Sobolev-type inequalities for a Coulomb-plus-cubic potential in five dimensions

(a) A particle in five dimensions has H = −∇² + V with V = r³ − 2/r (ħ²/2m = 1). E₀ is its lowest energy. Bound E₀ from below by integrals over the classically allowed region.
(b) E₀ is its lowest energy with angular momentum ℓ = 2. The rest is as in (a).
(c) E₀ is its lowest energy with angular momentum ℓ = 3. The rest is as in (a).

Bounds are rounded outwards (lower ones down, upper ones up), and integrals are rounded up. Gaps and percentages come from the rounded numbers as printed.

(a) The ground state has no node, so work among radial states. Here ∇²ψ = ψ″ + 4ψ′/r, with weight r⁴.

On the line, a well −v binds with energy at most κ², where κ^(2p − 1) = Cₚ∫vᵖ, C₁ = 1/2, C₂ = 3/16 and C₃ = 5/36 (Keller's sharp form of Sobolev's inequality). In the variable ln r, H ≥ μ says that the well r²(μ − V) binds with κ ≤ 3/2. V increases, so for μ = V(R) it is enough that Cₚ∫r^(2p − 1)(μ − V)ᵖ dr over (0, R) is at most (3/2)^(2p − 1).

With r = Rs, μ − V = a(1 − s³) + b(1/s − 1), where a = R³ and b = 2/R. Let Iₚ = ∫r^(2p − 1)(μ − V)ᵖ over (0, R).

I₁ = R²(3a/10 + b/2) = 3R⁵/10 + R. At R = 1.35, with each term rounded up, that is at most 1.346 + 1.35 = 2.696, within the allowed 3, so E₀ ≥ 1.35³ − 2/1.35 > 0.978.

I₂ = R⁴(9a²/140 + 5ab/42 + b²/12) = 9R¹⁰/140 + 5R⁶/21 + R²/3. At R = 1.68, with each term rounded up, that is at most 11.52 + 5.36 + 0.95 = 17.83, within the allowed 18, so E₀ ≥ 1.68³ − 2/1.68 > 3.551.

I₃ = R⁶(a³/60 + 13a²b/330 + 4ab²/105 + b³/60) = R¹⁵/60 + 13R¹¹/165 + 16R⁷/105 + 2R³/15. At R = 1.64, with each term rounded up, that is at most 27.83 + 18.19 + 4.87 + 0.59 = 51.48, within the allowed 2187/40, so E₀ ≥ 1.64³ − 2/1.64 > 3.191.

Upper bound. The mean energy of any trial state is at least E₀. The state ψ = e^(−a²r²/2) has ⟨rⁿ⁺²⟩/⟨rⁿ⟩ = (n + 5)/(2a²) and ⟨r⟩ = 8/(3√π·a), and kinetic energy 5a²/2. So ⟨H⟩ = 5a²/2 + 8/(√π·a³) − 8a/(3√π), which has a minimum near a = 1.29, and a = 13/10 gives E₀ ≤ 169/40 + 8000/(2197√π) − 52/(15√π) < 4.324.

So 3.551 ≤ E₀ ≤ 4.324, a gap of 19% of the kinetic energy (4.15). Numerically (uncertified) E₀ ≈ 4.3175. On the same scale the lower bounds 0.978, 3.551 and 3.191 miss it by 80%, 18% and 27%, and the upper by 0.16%.

(b) Writing ψ = r²Yf(r), with Y a spherical harmonic, makes f a radial function in 9 dimensions, with ∇²f = f″ + 8f′/r and weight r⁸.

In the variable ln r, H ≥ μ says that the well r²(μ − V) binds with κ ≤ 7/2. V increases, so for μ = V(R) it is enough that Cₚ∫r^(2p − 1)(μ − V)ᵖ dr over (0, R) is at most (7/2)^(2p − 1).

With r = Rs, μ − V = a(1 − s³) + b(1/s − 1), where a = R³ and b = 2/R.

I₁ = R²(3a/10 + b/2) = 3R⁵/10 + R. At R = 1.7, with each term rounded up, that is at most 4.26 + 1.7 = 5.96, within the allowed 7, so E₀ ≥ 1.7³ − 2/1.7 = 63521/17000 > 3.73.

I₂ = R⁴(9a²/140 + 5ab/42 + b²/12) = 9R¹⁰/140 + 5R⁶/21 + R²/3. At R = 2.23, with each term rounded up, that is at most 195.6 + 29.3 + 1.7 = 226.6, within the allowed 686/3, so E₀ ≥ 2.23³ − 2/2.23 > 10.19.

I₃ = R⁶(a³/60 + 13a²b/330 + 4ab²/105 + b³/60) = R¹⁵/60 + 13R¹¹/165 + 16R⁷/105 + 2R³/15. At R = 2.245, with each term rounded up, that is at most 3091 + 576 + 44 + 2 = 3713, within the allowed 151263/40, so E₀ ≥ 2.245³ − 2/2.245 > 10.42.

Upper bound. The state f = e^(−a²r²/2) has ⟨rⁿ⁺²⟩/⟨rⁿ⟩ = (n + 9)/(2a²) and ⟨r⟩ = 128/(35√π·a), and kinetic energy 9a²/2. So ⟨H⟩ = 9a²/2 + 128/(7√π·a³) − 64a/(35√π), which has a minimum near a = 1.30, and a = 13/10 gives E₀ ≤ 1521/200 + 128000/(15379√π) − 416/(175√π) < 10.96.

So 10.42 ≤ E₀ ≤ 10.96, a gap of 7.1% of the kinetic energy (7.64). Numerically (uncertified) E₀ ≈ 10.951. On the same scale the lower bounds 3.73, 10.19 and 10.42 miss it by 95%, 10% and 7.0%, and the upper by 0.12%.

(c) Writing ψ = r³Yf(r), with Y a spherical harmonic, makes f a radial function in 11 dimensions, with ∇²f = f″ + 10f′/r and weight r¹⁰.

In the variable ln r, H ≥ μ says that the well r²(μ − V) binds with κ ≤ 9/2. V increases, so for μ = V(R) it is enough that Cₚ∫r^(2p − 1)(μ − V)ᵖ dr over (0, R) is at most (9/2)^(2p − 1).

With r = Rs, μ − V = a(1 − s³) + b(1/s − 1), where a = R³ and b = 2/R.

I₁ = R²(3a/10 + b/2) = 3R⁵/10 + R. At R = 1.8, with each term rounded up, that is at most 5.669 + 1.8 = 7.469, within the allowed 9, so E₀ ≥ 1.8³ − 2/1.8 = 5311/1125 > 4.720.

I₂ = R⁴(9a²/140 + 5ab/42 + b²/12) = 9R¹⁰/140 + 5R⁶/21 + R²/3. At R = 2.41, with each term rounded up, that is at most 424.9 + 46.7 + 2 = 473.6, within the allowed 486, so E₀ ≥ 2.41³ − 2/2.41 > 13.167.

I₃ = R⁶(a³/60 + 13a²b/330 + 4ab²/105 + b³/60) = R¹⁵/60 + 13R¹¹/165 + 16R⁷/105 + 2R³/15. At R = 2.45, with each term rounded up, that is at most 11465 + 1505 + 81 + 2 = 13053, within the allowed 531441/40, so E₀ ≥ 2.45³ − 2/2.45 > 13.889.

Upper bound. The state f = e^(−a²r²/2) has ⟨rⁿ⁺²⟩/⟨rⁿ⟩ = (n + 11)/(2a²) and ⟨r⟩ = 256/(63√π·a), and kinetic energy 11a²/2. So ⟨H⟩ = 11a²/2 + 512/(21√π·a³) − 512a/(315√π), which has a minimum near a = 1.32, and a = 4/3 gives E₀ ≤ 88/9 + 72/(7√π) − 2048/(945√π) < 14.359.

So 13.889 ≤ E₀ ≤ 14.359, a gap of 4.9% of the kinetic energy (9.57). Numerically (uncertified) E₀ ≈ 14.3419. On the same scale the lower bounds 4.720, 13.167 and 13.889 miss it by 101%, 12% and 4.7%, and the upper by 0.18%.